# A lower bound on the energy of every unrestricted Hartree–Fock determinant with a given spin projection: the π electrons of nitrosamine

Nitrosamine (H₂N₂O, SMILES NN=O, with its heavy atoms numbered from the left). Bond lengths in Å: N1–N2 1.31; N2–O 1.22. We keep 4 electrons in 3 localized RHF/6-31G* orbitals, and freeze the other 20. Filled in the mean field: 1 = π(N2–O), 2 = p(N1). Empty: 3 = π*(N1–N2–O).

H = Σ h_pq E_pq + ½ Σ (pq|rs) (E_pq E_rs − δ_qr E_ps), where E_pq = a†_p↑ a_q↑ + a†_p↓ a_q↓. It is defined by these rounded integrals, in units of 10 millihartree, with h_pq = h_qp and (pq|rs) = (qp|rs) = (rs|pq). Any others are zero.
h11 = −174, h22 = −168, h33 = −141, h12 = −9, h13 = 3, h23 = 3
(11|11) = 61, (11|22) = 30, (11|33) = 52, (22|22) = 60, (22|33) = 39, (33|33) = 57
(12|12) = 2, (13|13) = 15, (23|23) = 8
(11|12) = −1, (11|13) = 8, (11|23) = −8, (22|12) = 1, (22|13) = −6, (22|23) = 9, (33|12) = 2, (33|13) = −5, (33|23) = −7
(12|13) = −4, (12|23) = −1

Proved bounds are rounded outwards, and the gaps between them come from the printed numbers. Means, estimates and other approximate numbers below are rounded one at a time, so a list of them can miss its exact total in the last digit, and one that shows as zero may just be small.

Let E be the lowest energy of any single determinant with two up and two down electrons, whose orbitals are real combinations of these and may differ between the spins. A self-consistent field calculation finds only a stationary point. The aim is to prove how far below it the global minimum can be.

## The energy as a quadratic polynomial

A determinant is described by a density matrix γ for each spin, which is symmetric, has γ² = γ, and has the number of electrons as its trace. The mean-field determinant |220⟩ has the energy −447. If δ↑ and δ↓ are the changes in γ from it, and δ is their sum, the energy changes by exactly
Σ_σ tr F_σ δ_σ + ½ Σ (pq|rs) δ_pq δ_rs − ½ Σ_σ Σ (pr|qs) δ_σpq δ_σrs.
Its Fock matrix F_σpq = h_pq + Σ (pq|rs)(γ↑ + γ↓)_rs − Σ (pr|qs) γ_σrs is
for both spins: F11 = −55, F22 = −50, F33 = 18, F12 = −9
The exchange term makes this polynomial non-convex. But we may add Σ_σ tr Λ_σ (γ_σ² − γ_σ) for any symmetric matrices Λ, as that is zero for every determinant. It adds tr Λ δ² to the quadratic part. If that makes it positive definite, completing the square gives a lower bound. We settle for the first such bound that comes within 2 millihartree of our upper bound, if one does.

## The natural multipliers

To cancel the linear terms among the filled orbitals and among the empty ones, take Λ = γ (μ − F) γ + (1 − γ)(F − μ)(1 − γ), where μ is free because the trace of δ_σ is zero. That leaves only the elements of F between filled and empty orbitals, which vanish at a stationary point. Choose μ to make the quadratic part as positive as possible:
for both spins, μ = −2: Λ11 = 53, Λ22 = 48, Λ33 = 20, Λ12 = 9

Two kinds of change are most likely to make the quadratic part negative, because they move the two spins oppositely and so cost no Coulomb energy. Let Δ = F_aa − F_ii, averaged over the spins that move. Rotating a filled orbital i towards an empty one a, with δ↑_ia = −δ↓_ia = x, gives 2x² (Δ − (ii|aa) − (ia|ia)). Moving occupation, with δ↑_aa = −δ↑_ii = −δ↓_aa = δ↓_ii = x, gives 2x² (Δ − ½ (ii|ii) − ½ (aa|aa) + (ia|ia)).

| i → a | Δ | bracket for rotating | bracket for moving occupation |
| --- | --- | --- | --- |
| 1 → 3 | 73 | 6 | 29 |
| 2 → 3 | 68 | 21 | 17.5 |

Here the quadratic part isn't positive. Its lowest eigenvalue, for tr δ↑² + tr δ↓² = 1, is about −1.8. For example, with the nonzero elements
δ↑11 = 1, δ↑22 = 1, δ↑33 = −2, δ↑12 = −1, δ↑13 = 3, δ↓11 = −1, δ↓22 = −1, δ↓33 = 2, δ↓12 = 1, δ↓13 = −3
it is −73. Either there is a lower determinant, or these multipliers are too weak to show that there isn't.

Going downhill numerically from 40 random starts finds nothing that is even a millihartree lower.

## Using the limits on the occupations

So far nothing says directly that each occupation lies between 0 and 1. The term (pp|pp) δ↑_pp δ↓_pp can then be negative even for a filled or an empty orbital, by taking one spin's occupation outside that range. But γ↑_pp γ↓_pp and (1 − γ↑_pp)(1 − γ↓_pp) are nonnegative, so we may subtract multiples of them, which cancels part of that term. Tuning for the most positive quadratic part, with a penalty on large multiples, and then rounding, subtract
27(1 − γ↑11)(1 − γ↓11) + 24 γ↑33 γ↓33

With the same rule for Λ about this determinant, the best choice is μ = 11 for both spins.

The quadratic part's lowest eigenvalue is then about −0.29, which isn't enough.

## Tuning all the multipliers

Large enough multipliers always make the quadratic part positive, but they leave a linear term, and completing the square then costs something. Tuning all the multipliers numerically for the best bound, with a safety margin so that the quadratic part stays positive when they are rounded, gives
for both spins: Λ11 = 66, Λ22 = 60.2, Λ33 = 7.2, Λ12 = 8.6, Λ13 = −0.3, Λ23 = −3.3
and, in place of any earlier ones, the nonnegative products to subtract are 49.1(1 − γ↑11)(1 − γ↓11) + 13.1 γ↑33 γ↓33.

An exact Cholesky factorization shows that the quadratic part is positive definite on traceless δ↑ and δ↓. Its lowest eigenvalue, for tr δ↑² + tr δ↓² = 1, is about 0.11. Completing the square on the linear terms that remain puts the polynomial's minimum at most 0.01 below −447, so E ≥ −447.01.

## What correlation adds

Let E′ be the lowest energy of any state of 4 electrons.

H is small enough to diagonalize numerically, so we use the ground state and its energy to choose a short trial state, allowing up to six configurations and 20 determinants in all. For an upper bound, mix these configurations, where |220⟩ means a†_1↑ a†_1↓ a†_2↑ a†_2↓ acting on the vacuum, and so on:
φ1 = |220⟩
φ2 = |022⟩
φ3 = |202⟩
The determinant |220⟩ has the energy −2·174 − 2·168 + 61 + 60 + 4·30 − 2·2 = −447. By the Slater–Condon rules, the lower triangle of ⟨φi|H + 447|φj⟩ is
φ1: 0
φ2: 15, 86
φ3: 8, 2, 113
Take ψ′ = 20 φ1 − 3 φ2 − φ3. Then ⟨ψ′|H + 447|ψ′⟩ = −1221 and ⟨ψ′|ψ′⟩ = 410, so E′ ≤ −447 − 1221/410 ≤ −449.97.

So no such determinant comes within 2.96 of the true energy.

## Result

So −447.01 ≤ E ≤ −447.00 is proved for this Hamiltonian. No such determinant is more than 0.01 below the mean-field one.

# The same method for the π electrons of nitrosamine with its N1–N2 bond stretched to 1.50 Å

Nitrosamine (H₂N₂O, SMILES NN=O, with its heavy atoms numbered from the left), with its N1–N2 bond stretched from 1.31 to 1.50 Å. Bond lengths in Å: N2–O 1.22. We keep 4 electrons in 3 localized RHF/6-31G* orbitals, and freeze the other 20. Filled in the mean field: 1 = π(N2–O), 2 = p(N1). Empty: 3 = π*(N2–O).

H = Σ h_pq E_pq + ½ Σ (pq|rs) (E_pq E_rs − δ_qr E_ps), where E_pq = a†_p↑ a_q↑ + a†_p↓ a_q↓. It is defined by these rounded integrals, in units of 10 millihartree, with h_pq = h_qp and (pq|rs) = (qp|rs) = (rs|pq). Any others are zero.
h11 = −171, h22 = −158, h33 = −139, h12 = −6, h13 = −2, h23 = −2
(11|11) = 60, (11|22) = 27, (11|33) = 54, (22|22) = 60, (22|33) = 33, (33|33) = 58
(12|12) = 1, (13|13) = 17, (23|23) = 5
(11|12) = −1, (11|13) = −7, (11|23) = 7, (22|13) = 5, (22|23) = −9, (33|12) = 1, (33|13) = 4, (33|23) = 7
(12|13) = 4, (12|23) = 1

Let E be the lowest energy of any single determinant with two up and two down electrons, whose orbitals are real combinations of these and may differ between the spins.

## The energy as a quadratic polynomial

The mean-field determinant |220⟩ has the energy −432.
Its Fock matrix F_σpq = h_pq + Σ (pq|rs)(γ↑ + γ↓)_rs − Σ (pr|qs) γ_σrs is
for both spins: F11 = −58, F22 = −45, F33 = 13, F12 = −7, F23 = −1

## The natural multipliers

Choose μ to make the quadratic part as positive as possible:
for both spins, μ = −7: Λ11 = 51, Λ22 = 38, Λ33 = 20, Λ12 = 7

| i → a | Δ | bracket for rotating | bracket for moving occupation |
| --- | --- | --- | --- |
| 1 → 3 | 71 | 0 | 29 |
| 2 → 3 | 58 | 20 | 4 |

Here the quadratic part isn't positive. Its lowest eigenvalue, for tr δ↑² + tr δ↓² = 1, is about −3.6. For example, with the nonzero elements
δ↑22 = 1, δ↑33 = −1, δ↑13 = −1, δ↓22 = −1, δ↓33 = 1, δ↓13 = 1
it is −4. Either there is a lower determinant, or these multipliers are too weak to show that there isn't.

Going downhill numerically from 40 random starts finds nothing that is even a millihartree lower.

## Using the limits on the occupations

Tuning for the most positive quadratic part, with a penalty on large multiples, and then rounding, subtract
33 γ↑33 γ↓33

With the same rule for Λ about this determinant, the best choice is μ = 11 for both spins.

The quadratic part's lowest eigenvalue is then about −2.4, which isn't enough.

## Tuning all the multipliers

Tuning all the multipliers numerically for the best bound, with a safety margin so that the quadratic part stays positive when they are rounded, gives
for both spins: Λ11 = 74.9, Λ22 = 53.9, Λ33 = 1.3, Λ12 = 5.3, Λ13 = 2.1, Λ23 = 5
and, in place of any earlier ones, the nonnegative products to subtract are 22(1 − γ↑22)(1 − γ↓22) + 12.8 γ↑33 γ↓33.

An exact Cholesky factorization shows that the quadratic part is positive definite on traceless δ↑ and δ↓. Its lowest eigenvalue, for tr δ↑² + tr δ↓² = 1, is about 0.12. Completing the square on the linear terms that remain puts the polynomial's minimum at most 0.5 below −432, so E ≥ −432.50.

That leaves room for a lower determinant, so we try 260 more random starts, but they do no better than the first 40.

## What correlation adds

Let E′ be the lowest energy of any state of 4 electrons.

H is small enough to diagonalize numerically, so we use the ground state and its energy to choose a short trial state, allowing up to six configurations and 20 determinants in all. For an upper bound, mix these configurations, where |↑2↓⟩ means a†_1↑ a†_2↑ a†_2↓ a†_3↓ acting on the vacuum, and so on:
φ1 = |220⟩
φ2 = |022⟩
φ3 = |↑2↓⟩ − |↓2↑⟩
The determinant |220⟩ has the energy −2·171 − 2·158 + 60 + 60 + 4·27 − 2·1 = −432. By the Slater–Condon rules, the lower triangle of ⟨φi|H + 432|φj⟩ is
φ1: 0
φ2: 17, 78
φ3: 0, 22, 102
Take ψ′ = 20 φ1 − 4 φ2 + φ3. Then ⟨ψ′|H + 432|ψ′⟩ = −1546 and ⟨ψ′|ψ′⟩ = 418, so E′ ≤ −432 − 1546/418 ≤ −435.69.

So no such determinant comes within 3.19 of the true energy.

## Result

So −432.50 ≤ E ≤ −432.00 is proved for this Hamiltonian. No such determinant is more than 0.50 below the mean-field one.

# The same method for the π electrons of nitrosamine with its N1–N2 bond stretched to 1.80 Å

Nitrosamine (H₂N₂O, SMILES NN=O, with its heavy atoms numbered from the left), with its N1–N2 bond stretched from 1.31 to 1.80 Å. Bond lengths in Å: N2–O 1.22. We keep 4 electrons in 3 localized RHF/6-31G* orbitals, and freeze the other 20. Filled in the mean field: 1 = π(N2–O), 2 = p(N1). Empty: 3 = π*(N2–O).

H = Σ h_pq E_pq + ½ Σ (pq|rs) (E_pq E_rs − δ_qr E_ps), where E_pq = a†_p↑ a_q↑ + a†_p↓ a_q↓. It is defined by these rounded integrals, in units of 10 millihartree, with h_pq = h_qp and (pq|rs) = (qp|rs) = (rs|pq). Any others are zero.
h11 = −168, h22 = −148, h33 = −135, h12 = −3, h23 = −1
(11|11) = 60, (11|22) = 23, (11|33) = 56, (22|22) = 61, (22|33) = 27, (33|33) = 59
(12|12) = 1, (13|13) = 18, (23|23) = 3
(11|12) = −1, (11|13) = −7, (11|23) = 6, (22|13) = 4, (22|23) = −7, (33|12) = 1, (33|13) = 3, (33|23) = 5
(12|13) = 3

Let E be the lowest energy of any single determinant with two up and two down electrons, whose orbitals are real combinations of these and may differ between the spins.

## The energy as a quadratic polynomial

The mean-field determinant |220⟩ has the energy −421.
Its Fock matrix F_σpq = h_pq + Σ (pq|rs)(γ↑ + γ↓)_rs − Σ (pr|qs) γ_σrs is
for both spins: F11 = −63, F22 = −42, F33 = 10, F12 = −4, F13 = 1, F23 = 1

## The natural multipliers

Choose μ to make the quadratic part as positive as possible:
for both spins, μ = −8: Λ11 = 55, Λ22 = 34, Λ33 = 18, Λ12 = 4

| i → a | Δ | bracket for rotating | bracket for moving occupation |
| --- | --- | --- | --- |
| 1 → 3 | 73 | −1 | 31.5 |
| 2 → 3 | 52 | 22 | −5 |

Here the quadratic part isn't positive. Its lowest eigenvalue, for tr δ↑² + tr δ↓² = 1, is about −5.3. For example, with the nonzero elements
δ↑22 = 1, δ↑33 = −1, δ↓22 = −1, δ↓33 = 1
it is −10. Either there is a lower determinant, or these multipliers are too weak to show that there isn't.

## A lower determinant

Going downhill numerically from 40 random starts, and keeping the lowest result, leads to these orbitals, as unnormalized combinations of orbitals 1 to 3:
for spin up: (1, 0, −0.14) and (0, 1, −0.01)
for spin down: (1, 0, 0.12) and (0, 1, −0.05)
Its occupations are about (1.97, 2.00, 0.04), and its mean of S² is about 0.07. Evaluating its energy exactly gives E ≤ −421.10, which is about 0.10 below the mean field.

Its Fock matrix, which the working uses unrounded, has these elements, apart from any that round to zero:
for spin up: F11 = −64.6, F22 = −41.5, F33 = 9.6, F12 = −2.7, F13 = 10.7, F23 = 1
for spin down: F11 = −61, F22 = −41.9, F33 = 8.6, F12 = −5.1, F13 = −8.2, F23 = 1.9

With the same rule for Λ about this determinant, the best choice is μ = −10 for spin up and μ = −5 for spin down.

The quadratic part's lowest eigenvalue is then about −5.2, which isn't enough.

## Using the limits on the occupations

Tuning for the most positive quadratic part, with a penalty on large multiples, and then rounding, subtract
5(1 − γ↑11)(1 − γ↓11) + 18 γ↑33 γ↓33

With the same rule for Λ about this determinant, the best choice is μ = −11 for spin up and μ = −2 for spin down.

The quadratic part's lowest eigenvalue is then about −1.9, which isn't enough.

## Tuning all the multipliers

Tuning all the multipliers numerically for the best bound, with a safety margin so that the quadratic part stays positive when they are rounded, gives
for spin up: Λ11 = 54.6, Λ22 = 29, Λ33 = 22.9, Λ12 = 3.5, Λ13 = −0.7, Λ23 = 4.4
for spin down: Λ11 = 66.8, Λ22 = 38.8, Λ33 = 11.4, Λ12 = 3.5, Λ13 = 4, Λ23 = 3.2
and, in place of any earlier ones, the nonnegative products to subtract are 25.1(1 − γ↑22)(1 − γ↓22) + 4.5 γ↑33 γ↓33.

An exact Cholesky factorization shows that the quadratic part is positive definite on traceless δ↑ and δ↓. Its lowest eigenvalue, for tr δ↑² + tr δ↓² = 1, is about 0.12. Completing the square on the linear terms that remain puts the polynomial's minimum at most 0.34 below −421.1, so E ≥ −421.44.

## What correlation adds

Let E′ be the lowest energy of any state of 4 electrons.

H is small enough to diagonalize numerically, so we use the ground state and its energy to choose a short trial state, allowing up to six configurations and 20 determinants in all. For an upper bound, mix these configurations, where |220⟩ means a†_1↑ a†_1↓ a†_2↑ a†_2↓ acting on the vacuum, and so on:
φ1 = |220⟩
φ2 = |022⟩
The determinant |220⟩ has the energy −2·168 − 2·148 + 60 + 61 + 4·23 − 2·1 = −421. By the Slater–Condon rules, the lower triangle of ⟨φi|H + 421|φj⟩ is
φ1: 0
φ2: 18, 77
Take ψ′ = 10 φ1 − 2 φ2. Then ⟨ψ′|H + 421|ψ′⟩ = −412 and ⟨ψ′|ψ′⟩ = 104, so E′ ≤ −421 − 412/104 ≤ −424.96.

So no such determinant comes within 3.52 of the true energy.

## Result

So −421.44 ≤ E ≤ −421.10 is proved for this Hamiltonian. No such determinant is more than 0.34 below the one that was found.

# The same method for one F–F σ bond and two lone pairs of F₂ at 2.00 Å

F₂, with its nuclei 2.00 Å apart along z. We keep 6 electrons in 4 localized RHF/cc-pVTZ orbitals, and freeze the other 12. Filled in the mean field: 1 = σ(F1–F2), 2 = px(F2), 3 = py(F2). Empty: 4 = σ*(F1–F2).

H = Σ h_pq E_pq + ½ Σ (pq|rs) (E_pq E_rs − δ_qr E_ps), where E_pq = a†_p↑ a_q↑ + a†_p↓ a_q↓. It is defined by these rounded integrals, in units of 10 millihartree, with h_pq = h_qp and (pq|rs) = (qp|rs) = (rs|pq). Any others are zero.
h11 = −329, h22 = −435, h33 = −435, h44 = −326, h14 = 104
(11|11) = 58, (11|22) = 53, (11|33) = 53, (11|44) = 60, (22|22) = 93, (22|33) = 84, (22|44) = 56, (33|33) = 93, (33|44) = 56, (44|44) = 63
(12|12) = 2, (13|13) = 2, (14|14) = 29, (23|23) = 5, (24|24) = 2, (34|34) = 2
(22|14) = −27, (33|14) = −27
(12|24) = −2, (13|34) = −2

Let E be the lowest energy of any single determinant with three up and three down electrons, whose orbitals are real combinations of these and may differ between the spins.

## The energy as a quadratic polynomial

The mean-field determinant |2220⟩ has the energy −1412.
Its Fock matrix F_σpq = h_pq + Σ (pq|rs)(γ↑ + γ↓)_rs − Σ (pr|qs) γ_σrs is
for both spins: F11 = −63, F22 = −75, F33 = −75, F44 = −15

## The natural multipliers

Choose μ to make the quadratic part as positive as possible:
for both spins, μ = −26: Λ11 = 37, Λ22 = 49, Λ33 = 49, Λ44 = 11

| i → a | Δ | bracket for rotating | bracket for moving occupation |
| --- | --- | --- | --- |
| 1 → 4 | 48 | −41 | 16.5 |
| 2 → 4 | 60 | 2 | −16 |
| 3 → 4 | 60 | 2 | −16 |

Here the quadratic part isn't positive. Its lowest eigenvalue, for tr δ↑² + tr δ↓² = 1, is about −21. For example, with the nonzero elements
δ↑14 = 1, δ↓14 = −1
it is −82. Either there is a lower determinant, or these multipliers are too weak to show that there isn't.

## A lower determinant

Going downhill numerically from 40 random starts, and keeping the lowest result, leads to these orbitals, as unnormalized combinations of orbitals 1 to 4:
for spin up: (1, 0, 0, −0.73), (0, 1, 0, 0) and (0, 0, 1, 0)
for spin down: (1, 0, 0, 0.73), (0, 1, 0, 0) and (0, 0, 1, 0)
Its occupations are about (1.30, 2.00, 2.00, 0.70), and its mean of S² is about 0.91. Evaluating its energy exactly gives E ≤ −1426.36, which is about 14.36 below the mean field.

Its Fock matrix, which the working uses unrounded, has these elements, apart from any that round to zero:
for spin up: F11 = −51.5, F22 = −74.8, F33 = −74.8, F44 = −24.7, F14 = 42.4
for spin down: F11 = −51.5, F22 = −71, F33 = −71, F44 = −24.7, F14 = −42.4

With the same rule for Λ about this determinant, the best choice is μ = −26 for spin up and μ = −28 for spin down.

The quadratic part's lowest eigenvalue is then about −2.7, which isn't enough.

## Using the limits on the occupations

Tuning for the most positive quadratic part, with a penalty on large multiples, and then rounding, subtract
2(1 − γ↑22)(1 − γ↓22) + 2(1 − γ↑33)(1 − γ↓33) + 4 γ↑44 γ↓44

With the same rule for Λ about this determinant, the best choice is μ = −30 for spin up and μ = −30 for spin down.

The quadratic part's lowest eigenvalue is then about −1.9, which isn't enough.

## Tuning all the multipliers

Tuning all the multipliers numerically for the best bound, with a safety margin so that the quadratic part stays positive when they are rounded, gives
for spin up: Λ11 = 52.7, Λ22 = 44.5, Λ33 = 44.5, Λ44 = 36.2, Λ14 = 2.2
for spin down: Λ11 = 53.1, Λ22 = 44.9, Λ33 = 44.9, Λ44 = 36.6, Λ14 = 1.8
and, in place of any earlier ones, the nonnegative products to subtract are 7.9(1 − γ↑22)(1 − γ↓22) + 7.9(1 − γ↑33)(1 − γ↓33).

An exact Cholesky factorization shows that the quadratic part is positive definite on traceless δ↑ and δ↓. Its lowest eigenvalue, for tr δ↑² + tr δ↓² = 1, is about 0.14. Completing the square on the linear terms that remain puts the polynomial's minimum at most 2.86 below −1426.36, so E ≥ −1429.22.

That leaves room for a lower determinant, so we try 260 more random starts, but they do no better than the first 40.

## Result

So −1429.22 ≤ E ≤ −1426.36 is proved for this Hamiltonian. No such determinant is more than 2.86 below the one that was found.

# The same method for 6 electrons in 4 orbitals of peroxynitrous acid with its O2–N bond stretched to 1.85 Å

Peroxynitrous acid (HNO₃, SMILES OON=O, with its heavy atoms numbered from the left), with its O2–N bond stretched from 1.21 to 1.85 Å. Bond lengths in Å: N–O4 1.18. We keep 6 electrons in 4 localized RHF/cc-pVDZ orbitals, and freeze the other 26. Filled in the mean field: 1 = sp(O1), 2 = σ(O2–N), 3 = p(O2). Empty: 4 = σ*(O2–N–O4).

H = Σ h_pq E_pq + ½ Σ (pq|rs) (E_pq E_rs − δ_qr E_ps), where E_pq = a†_p↑ a_q↑ + a†_p↓ a_q↓. It is defined by these rounded integrals, in units of 5 millihartree, with h_pq = h_qp and (pq|rs) = (qp|rs) = (rs|pq). Any others are zero.
h11 = −580, h22 = −585, h33 = −598, h44 = −400, h12 = −11, h14 = 5, h24 = −109
(11|11) = 180, (11|22) = 55, (11|33) = 58, (11|44) = 43, (22|22) = 127, (22|33) = 117, (22|44) = 100, (33|33) = 154, (33|44) = 83, (44|44) = 111
(23|23) = 7, (24|24) = 34, (34|34) = 3
(11|14) = −5, (11|24) = 9, (22|24) = 22, (33|24) = 37, (44|12) = −1, (44|14) = 1, (44|24) = −9
(12|24) = 1, (14|24) = −1, (23|34) = 4

Let E be the lowest energy of any single determinant with three up and three down electrons, whose orbitals are real combinations of these and may differ between the spins.

## The energy as a quadratic polynomial

The mean-field determinant |2220⟩ has the energy −2159.
Its Fock matrix F_σpq = h_pq + Σ (pq|rs)(γ↑ + γ↓)_rs − Σ (pr|qs) γ_σrs is
for both spins: F11 = −174, F22 = −121, F33 = −101, F44 = 15, F12 = −11, F14 = −1, F24 = 1

## The natural multipliers

Choose μ to make the quadratic part as positive as possible:
for both spins, μ = −33: Λ11 = 141, Λ22 = 88, Λ33 = 68, Λ44 = 48, Λ12 = 11

| i → a | Δ | bracket for rotating | bracket for moving occupation |
| --- | --- | --- | --- |
| 1 → 4 | 189 | 146 | 43.5 |
| 2 → 4 | 136 | 2 | 51 |
| 3 → 4 | 116 | 30 | −13.5 |

Here the quadratic part isn't positive. Its lowest eigenvalue, for tr δ↑² + tr δ↓² = 1, is about −11. For example, with the nonzero elements
δ↑33 = 1, δ↑44 = −1, δ↑24 = 1, δ↓33 = −1, δ↓44 = 1, δ↓24 = −1
it is −75. Either there is a lower determinant, or these multipliers are too weak to show that there isn't.

Going downhill numerically from 40 random starts finds nothing that is even a millihartree lower.

## Using the limits on the occupations

Tuning for the most positive quadratic part, with a penalty on large multiples, and then rounding, subtract
55(1 − γ↑22)(1 − γ↓22) + 85 γ↑44 γ↓44

With the same rule for Λ about this determinant, the best choice is μ = −29 for both spins.

The quadratic part's lowest eigenvalue is then about −3.6, which isn't enough.

## Tuning all the multipliers

Tuning all the multipliers numerically for the best bound, with a safety margin so that the quadratic part stays positive when they are rounded, gives
for both spins: Λ11 = 144.6, Λ22 = 102.9, Λ33 = 73.6, Λ44 = 43.9, Λ12 = 10.8, Λ14 = 1.6, Λ24 = 1.3
and, in place of any earlier ones, the nonnegative products to subtract are 30.9(1 − γ↑33)(1 − γ↓33) + 58.7 γ↑44 γ↓44.

An exact Cholesky factorization shows that the quadratic part is positive definite on traceless δ↑ and δ↓. Its lowest eigenvalue, for tr δ↑² + tr δ↓² = 1, is about 0.26. Completing the square on the linear terms that remain puts the polynomial's minimum at most 0.89 below −2159, so E ≥ −2159.89.

That leaves room for a lower determinant, so we try 260 more random starts, but they do no better than the first 40.

## What correlation adds

Let E′ be the lowest energy of any state of 6 electrons.

H is small enough to diagonalize numerically, so we use the ground state and its energy to choose a short trial state, allowing up to six configurations and 20 determinants in all. For an upper bound, mix these configurations, where |2↑2↓⟩ means a†_1↑ a†_1↓ a†_2↑ a†_3↑ a†_3↓ a†_4↓ acting on the vacuum, and so on:
φ1 = |2220⟩
φ2 = |2022⟩
φ3 = |2↑2↓⟩ − |2↓2↑⟩
The determinant |2220⟩ has the energy −2·580 − 2·585 − 2·598 + 180 + 127 + 154 + 4·55 + 4·58 + 4·117 − 2·7 = −2159. By the Slater–Condon rules, the lower triangle of ⟨φi|H + 2159|φj⟩ is
φ1: 0
φ2: 34, 178
φ3: 2, −60, 208
Take ψ′ = 20 φ1 − 4 φ2 − φ3. Then ⟨ψ′|H + 2159|ψ′⟩ = −2944 and ⟨ψ′|ψ′⟩ = 418, so E′ ≤ −2159 − 2944/418 ≤ −2166.04.

So no such determinant comes within 6.15 of the true energy.

## Result

So −2159.89 ≤ E ≤ −2159.00 is proved for this Hamiltonian. No such determinant is more than 0.89 below the mean-field one.